A sum of squares for two coupled anharmonic coordinates

(a) A particle in two dimensions has H = −∇² + V with V = 4x⁴ + 2x²y² + y⁴/2 − 2x² (ħ²/2m = 1). E₀ is its lowest energy. Enclose E₀ between a sum of squares and a Gaussian.
(b) As in (a), with V = 4x⁴ + 2x²y² + y⁴ − 2x².
(c) As in (a), with V = 4x⁴ + 2x²y² + 4y⁴ − 2x².

Bounds are rounded outwards (lower ones down, upper ones up). Gaps and percentages come from the rounded numbers as printed.

(a) For any real vector field W, H = ΣAᵢ†Aᵢ + U with Aᵢ = ∂ᵢ + Wᵢ and U = V + div W − |W|². So E₀ ≥ min U.

W = (x, y) has div W = 2 and |W|² = x² + y², so
  U = 4x⁴ + 2x²y² + y⁴/2 − 3x² − y² + 2
    = 4(x² + y²/4 − 3/8)² + (1/4)(y² − 1/2)² + 11/8
and E₀ ≥ 11/8 > 1.37.

Upper bound. Let ψ² be Gaussian with variances (α, β) and mean 0, so that its kinetic energy is 1/(4α) + 1/(4β). Here ⟨V⟩ = 12α² + 2αβ + 3β²/2 − 2α. With α = 1/5 and β = 2/5, E₀ ≤ (5/4 + 5/8) + (12/25 + 4/25 + 6/25 − 2/5) = 471/200 < 2.36.

So 1.37 ≤ E₀ ≤ 2.36, a gap of 40% of the zero-point energy (2.49). Numerically (uncertified) E₀ ≈ 2.243. On the same scale the lower bound misses it by 35%, and the upper by 4.7%.

(b) W = (4x/3, 4y/3) has div W = 8/3 and |W|² = 16x²/9 + 16y²/9, so
  U = 4x⁴ + 2x²y² + y⁴ − 34x²/9 − 16y²/9 + 8/3
    = 4(x² + y²/4 − 17/36)² + (3/4)(y² − 5/9)² + 125/81
and E₀ ≥ 125/81 > 1.54.

Upper bound. Here ⟨V⟩ = 12α² + 2αβ + 3β² − 2α. With α = 1/4 and β = 1/3, E₀ ≤ (1 + 3/4) + (3/4 + 1/6 + 1/3 − 1/2) = 5/2 = 2.5.

So 1.54 ≤ E₀ ≤ 2.50, a gap of 36% of the zero-point energy (2.68). Numerically (uncertified) E₀ ≈ 2.425. On the same scale the lower bound misses it by 33%, and the upper by 2.8%.

(c) W = (3x/2, 3y/2) has div W = 3 and |W|² = 9x²/4 + 9y²/4, so
  U = 4x⁴ + 2x²y² + 4y⁴ − 17x²/4 − 9y²/4 + 3
    = 4(x² + y²/4 − 17/32)² + (15/4)(y² − 19/120)² + 853/480
and E₀ ≥ 853/480 > 1.77.

Upper bound. Here ⟨V⟩ = 12α² + 2αβ + 12β² − 2α. With α = 1/4 and β = 1/4, E₀ ≤ (1 + 1) + (3/4 + 1/8 + 3/4 − 1/2) = 25/8 < 3.13.

So 1.77 ≤ E₀ ≤ 3.13, a gap of 42% of the zero-point energy (3.24). Numerically (uncertified) E₀ ≈ 2.988. On the same scale the lower bound misses it by 38%, and the upper by 4.4%.